Which solvable potential comes closest to a well behind a barrier?

In the continuum in three dimensions, H = −∇² + V(r) (ħ = 1, mass ½), with V(r) = 40(r² − 2)e^(−r²/2). With n radial nodes, bound the levels (n = 0, ℓ = 0), (n = 0, ℓ = 1) and (n = 1, ℓ = 1) by pointwise comparison with solvable potentials. Errors, in brackets, are relative to the binding energy.

Bounds are rounded outwards (lower ones down, upper ones up). Errors and the gap come from the printed numbers.

Let U be V plus the centrifugal term. If U − W ≥ c everywhere, min–max puts each level above c plus W's level, and U − W ≤ c puts it below. Each c is proved in interval arithmetic, for rounded parameters. Only some of the forms tried are listed. On each side the last is the best, leaving aside any that barely improves on a simpler one. Errors are measured from the middle of the node count's interval.

For n = 0, ℓ = 0, U = 40(r² − 2)e^(−r²/2), and a validated node count gives −54.6177 < E < −54.6176.
- The Coulomb form, W = s(s − 1)/r² − b/r, has the level −b²/(2n + 2s)². With s = 1 and b = 5.86: W = −5.86/r and U − W ≥ −53.91, tightest at r ≈ 0.34. Adding −(5.86/2)² ≈ −8.58 gives E ≥ −62.5 (14%).
- The Pöschl–Teller form, W = α²s(s − 1)/sinh²(αr) − α²b(b + 1) sech²(αr), has the level −α²(b − s − 2n)² if b > s + 2n. With α = 1.1, s = 1 and b = 7.45: W = −76.172525 sech²(1.1r) and U − W ≥ −4.811, tightest at r ≈ 0.42. Adding −(1.1·6.45)² ≈ −50.33903 gives E ≥ −55.16 (0.99%).
- From below, the search found no gain from moving s away from 1 in the Coulomb form.
- The oscillator form, W = s(s − 1)/r² + b²r², has the level b(4n + 2s + 1). With s = 1 and b = 8.36: W = 69.8896r² and U − W ≤ −79.114, tightest at r ≈ 0.42. Adding 8.36·3 ≈ 25.080 gives E ≤ −54.03 (1.1%).
- Pöschl–Teller, with α = 0.77, s = 1 and b = 14.6: W = −135.038904 sech²(0.77r) and U − W ≤ 55.0781, tightest at r ≈ 0.58. Adding −(0.77·13.6)² ≈ −109.6628 gives E ≤ −54.584 (0.062%).
- From above, the search found no gain from moving s away from 1 in the oscillator form.
The gap is 1.1%. This is how far the two best curves lie from U:
r | 0.11 | 0.22 | 0.38 | 0.58 | 0.8
probability inside r | 2% | 15% | 49% | 85% | 98%
Pöschl–Teller, below | 0.84 | 0.49 | 0.03 | 0.55 | 3.47
Pöschl–Teller, above | 0.04 | 0.04 | 0.03 | 0.00008 | 0.14

For n = 0, ℓ = 1, U = 40(r² − 2)e^(−r²/2) + 2/r², and a validated node count gives −38.737 < E < −38.736.
- Coulomb, with s = 2 and b = 16.2: W = 2/r² − 16.2/r and U − W ≥ −29.38, tightest at r ≈ 0.50. Adding −(16.2/4)² ≈ −16.40 gives E ≥ −45.8 (18%).
- Pöschl–Teller, with α = 1.1, s = 2 and b = 7.71: W = 2.42/sinh²(1.1r) − 81.256461 sech²(1.1r) and U − W ≥ −0.127, tightest at r ≈ 0.52. Adding −(1.1·5.71)² ≈ −39.451 gives E ≥ −39.58 (2.2%).
- Oscillator, with s = 2 and b = 7.93: W = 2/r² + 62.8849r² and U − W ≤ −77.386, tightest at r ≈ 0.56. Adding 7.93·5 ≈ 39.65 gives E ≤ −37.7 (2.7%).
- Pöschl–Teller, with α = 0.8, s = 2.01 and b = 13.7: W = 1.299264/sinh²(0.8r) − 128.8896 sech²(0.8r) and U − W ≤ 48.839, tightest at r ≈ 0.39. Adding −(0.8·11.69)² ≈ −87.460 gives E ≤ −38.62 (0.30%).

For n = 1, ℓ = 1, U = 40(r² − 2)e^(−r²/2) + 2/r², and a validated node count gives −11.924 < E < −11.923.
- Pöschl–Teller, with α = 1.2, s = 2 and b = 7.32: W = 2.88/sinh²(1.2r) − 87.699456 sech²(1.2r) and U − W ≥ 0, tightest at r ≈ 0.70 and ∞. Adding −(1.2·3.32)² ≈ −15.87 gives E ≥ −15.9 (33%).
- The Morse form, W = α²b²(e^(−2α(r − s)) − 2e^(−α(r − s))), has the level −α²(b − n − ½)² if b > n + ½, on the whole line, which only lowers it. With α = 2.6, s = 0.413 and b = 3: W = 60.84[e^(−5.2(r − 0.413)) − 2e^(−2.6(r − 0.413))] and U − W ≥ −0.07, tightest at r ≈ 0.22, 0.83 and ∞. Adding −(2.6·1.5)² ≈ −15.21 gives E ≥ −15.3 (28%).
- Oscillator, with s = 2 and b = 6.98: W = 2/r² + 48.7204r² and U − W ≤ −70.68, tightest at r ≈ 0.80. Adding 6.98·9 ≈ 62.82 gives E ≤ −7.8 (35%).
- Pöschl–Teller, with α = 0.85, s = 2.01 and b = 12.3: W = 1.46674725/sinh²(0.85r) − 118.193775 sech²(0.85r) and U − W ≤ 37.94, tightest at r ≈ 0.30. Adding −(0.85·8.29)² ≈ −49.653 gives E ≤ −11.71 (1.8%).

By these comparisons, the step from (n = 0, ℓ = 0) up to (n = 0, ℓ = 1) is between 15.0 and 16.6.